Order of two Bloch levels at Γ in a simple cubic lattice with space group Pn3̄n

A particle in the infinite continuum has H = −∇² + V, with

V = −3 C₁
C₁ = sin 4x sin 2y cos z − sin 4x cos y sin 2z + cyclic

Lengths are in units of a/2π and energies of (2πħ/a)²/2m, for a cube of side a. Reciprocal vectors G = (h, j, l) have integer entries, and |G|² = h² + j² + l².

At Bloch vector k = (0, 0, 0), sector A is even under (x, y, z) → (−y, −x, z + π) and (−x + π, y, −z + π), and odd under (−x, y + π, z + π). Sector B is odd under (−y, −x, z + π), (−z, y + π, −x) and (−x, y + π, z + π). Bound their lowest levels, E_A and E_B, and Δ = E_B − E_A. “+ cyclic” adds the two images, under x → y → z → x, of all the terms before it in its sum.

Bounds and percentage ranges are rounded outwards (lower limits down, upper ones up), and each term in a sum's upper bound is rounded up. Percentages, and bounds on Δ for this V, come from the printed numbers.

Term by term V ≥ −(3×6) = −18, and subdividing the cell proves V ≥ v = −8.45.

Sector A has symmetrized waves of kinetic energy 1, 5, 5, …, of which eleven are needed.

function | kinetic energy t | mean square
f₁ = sin x − sin y | 1 | 1
f₂ = cos 3x sin 2y cos z + sin 2x cos 3y cos z | 14 | 1/4
f₃ = cos 3x cos y sin 2z + cos x cos 3y sin 2z | 14 | 1/4
f₄ = sin 4x cos y cos z + cos x sin 4y cos z | 18 | 1/4
f₅ = cos x cos y sin 4z | 18 | 1/8
f₆ = sin 4x sin 2y sin 2z + sin 2x sin 4y sin 2z | 24 | 1/4
f₇ = sin 2x sin 2y sin 4z | 24 | 1/8
f₈ = sin 4x cos 3y cos z + cos 3x sin 4y cos z | 26 | 1/4
f₉ = cos 3x cos y sin 4z + cos x cos 3y sin 4z | 26 | 1/4
f₁₀ = cos 5x sin 2y cos z + sin 2x cos 5y cos z | 30 | 1/4
f₁₁ = cos 5x cos y sin 2z + cos x cos 5y sin 2z | 30 | 1/4

C₁f₁ = (1/2) f₂ − (1/2) f₃ − (1/2) f₄ + f₅ + (1/2) f₆ − f₇ + (1/2) f₈ − (1/2) f₉ − (1/2) f₁₀ + (1/2) f₁₁
Vf₁ = −1.5 f₂ + 1.5 f₃ + 1.5 f₄ − 3 f₅ − 1.5 f₆ + 3 f₇ − 1.5 f₈ + 1.5 f₉ + 1.5 f₁₀ − 1.5 f₁₁

So f₁ has energy θ = 1, and squared couplings (after normalization) w₂ = 1.5²/4 = 0.5625, w₃ = 1.5²/4 = 0.5625, w₄ = 1.5²/4 = 0.5625, w₅ = 3²/8 = 1.125, w₆ = 1.5²/4 = 0.5625, w₇ = 3²/8 = 1.125, w₈ = 1.5²/4 = 0.5625, w₉ = 1.5²/4 = 0.5625, w₁₀ = 1.5²/4 = 0.5625 and w₁₁ = 1.5²/4 = 0.5625. Orthogonal to f₁, H ≥ t + v ≥ 5 − 8.45 = −3.45. By the Schur complement, any E below −3.45 with Σ w/(t + v − E) ≤ θ − E is a lower bound. At E = −3.46 the sum is 1.125/9.01 + 1.6875/13.01 + 1.6875/19.01 + 1.125/21.01 + 1.125/25.01 ≤ 0.125 + 0.130 + 0.089 + 0.054 + 0.045 = 0.443, and θ − E = 4.46, so E_A ≥ −3.46. Temple's inequality gives nothing from f₁, since −3.45, the bound on the sector's second level, doesn't exceed θ. V averages 0 in f₅, so f₁ + u f₅ has energy (1 − 0.75 u + 2.25 u²)/(1 + 0.125 u²), and u = 0.18 gives E_A ≤ 0.94.

Sector B starts at t = 1, 3, 5, …, of which four are needed.

function | t | mean square
g₁ = sin x + sin y + sin z | 1 | 3/2
g₂ = cos 3x sin 2y cos z − cos 3x cos y sin 2z + cyclic | 14 | 3/4
g₃ = sin 4x cos 3y cos z − sin 4x cos y cos 3z + cyclic | 26 | 3/4
g₄ = cos 5x sin 2y cos z − cos 5x cos y sin 2z + cyclic | 30 | 3/4

C₁g₁ = (1/2) g₂ − (1/2) g₃ − (1/2) g₄
Vg₁ = −1.5 g₂ + 1.5 g₃ + 1.5 g₄

Here θ = 1, and w₂ = 1.5²/2 = 1.125, w₃ = 1.5²/2 = 1.125 and w₄ = 1.5²/2 = 1.125. E must stay below 3 − 8.45 = −5.45. At E = −5.46 the sum is 1.125/11.01 + 1.125/23.01 + 1.125/27.01 ≤ 0.103 + 0.049 + 0.042 = 0.194, and θ − E = 6.46, so E_B ≥ −5.46. Temple fails, as −5.45 ≤ θ. V averages 0 in g₂, so g₁ + u g₂ has energy (1 − 1.5 u + 7 u²)/(1 + 0.5 u²), and u = 0.11 gives E_B ≤ 0.92.

So far −6.4 ≤ Δ ≤ 4.38, which leaves the order open. Now let P project on a sector's n functions of least kinetic energy, listed above or not. Ritz's upper bound ignores the rest. Schur's lower bound keeps the couplings to them, but lowers V to −8.45 among them. Aronszajn's lowers W = V + 8.45 ≥ 0 to WP(PWP)⁻¹PW, and also bounds the second level, which Temple's inequality needs.

sector | n | Ritz (upper) | Schur | Aronszajn | Temple | (upper − best lower)/splitting | time
A | 1 | 1.00 | −3.46 | −3.46 | no bound | 2658% | 3 ms
A | 4 | 1.00 | −2.53 | −2.46 | no bound | 2062% | 5 ms
A | 9 | 1.00 | 0.32 | 0.39 | −2.76 | 364% | 6 ms
A | 20 | 0.92 | 0.46 | 0.50 | −0.97 | 250% | 8 ms
A | 44 | 0.685 | 0.622 | 0.624 | 0.276 | 36% | 16 ms
A | 102 | 0.6411 | 0.6391 | 0.6392 | 0.6103 | 1.1% | 41 ms
A | 213 | 0.639465 | 0.639387 | 0.639388 | 0.637614 | 0.046% | 0.1 s
B | 1 | 1.00 | −5.46 | −5.46 | no bound | 3850% | 2 ms
B | 3 | 1.00 | 0.54 | 0.54 | no bound | 274% | 2 ms
B | 7 | 1.00 | 0.55 | 0.63 | −1.00 | 221% | 2 ms
B | 17 | 0.856 | 0.788 | 0.790 | 0.159 | 39% | 5 ms
B | 38 | 0.8084 | 0.8070 | 0.8070 | 0.7732 | 0.83% | 9 ms
B | 84 | 0.807253 | 0.807219 | 0.807220 | 0.805848 | 0.020% | 22 ms
B | 185 | 0.80722264 | 0.80722257 | 0.80722256 | 0.80721802 | 4.2×10⁻⁵% | 84 ms

Hence 0.16775757 ≤ Δ ≤ 0.16783464, and A is lower. The table's percentages take the splitting as 0.167796105.

First-order perturbation theory gives Δ = 0, missing the splitting. Second order gives 1 − 1.125/13 − 1.6875/17 − 1.6875/23 − 1.125/25 − 1.125/29 ≈ 0.65703 for A, which is provably too high, by 10% to 11% of |Δ|. For B it gives 1 − 1.125/13 − 1.125/25 − 1.125/29 ≈ 0.82967, which is provably too high, by about 13% of |Δ|.

With λV in place of V, the two unrounded second-order sums predict Δ ≈ 0.17263 λ².

λ | predicted | certified Δ
−1 | 0.173 | [0.167, 0.168]
0.25 | 0.0108 | [0.0107, 0.0108]
0.5 | 0.0432 | [0.0429, 0.0430]
1 | 0.173 | [0.167, 0.168]
2 | 0.691 | [0.527, 0.530]
4 | 2.76 | [0.387, 0.448]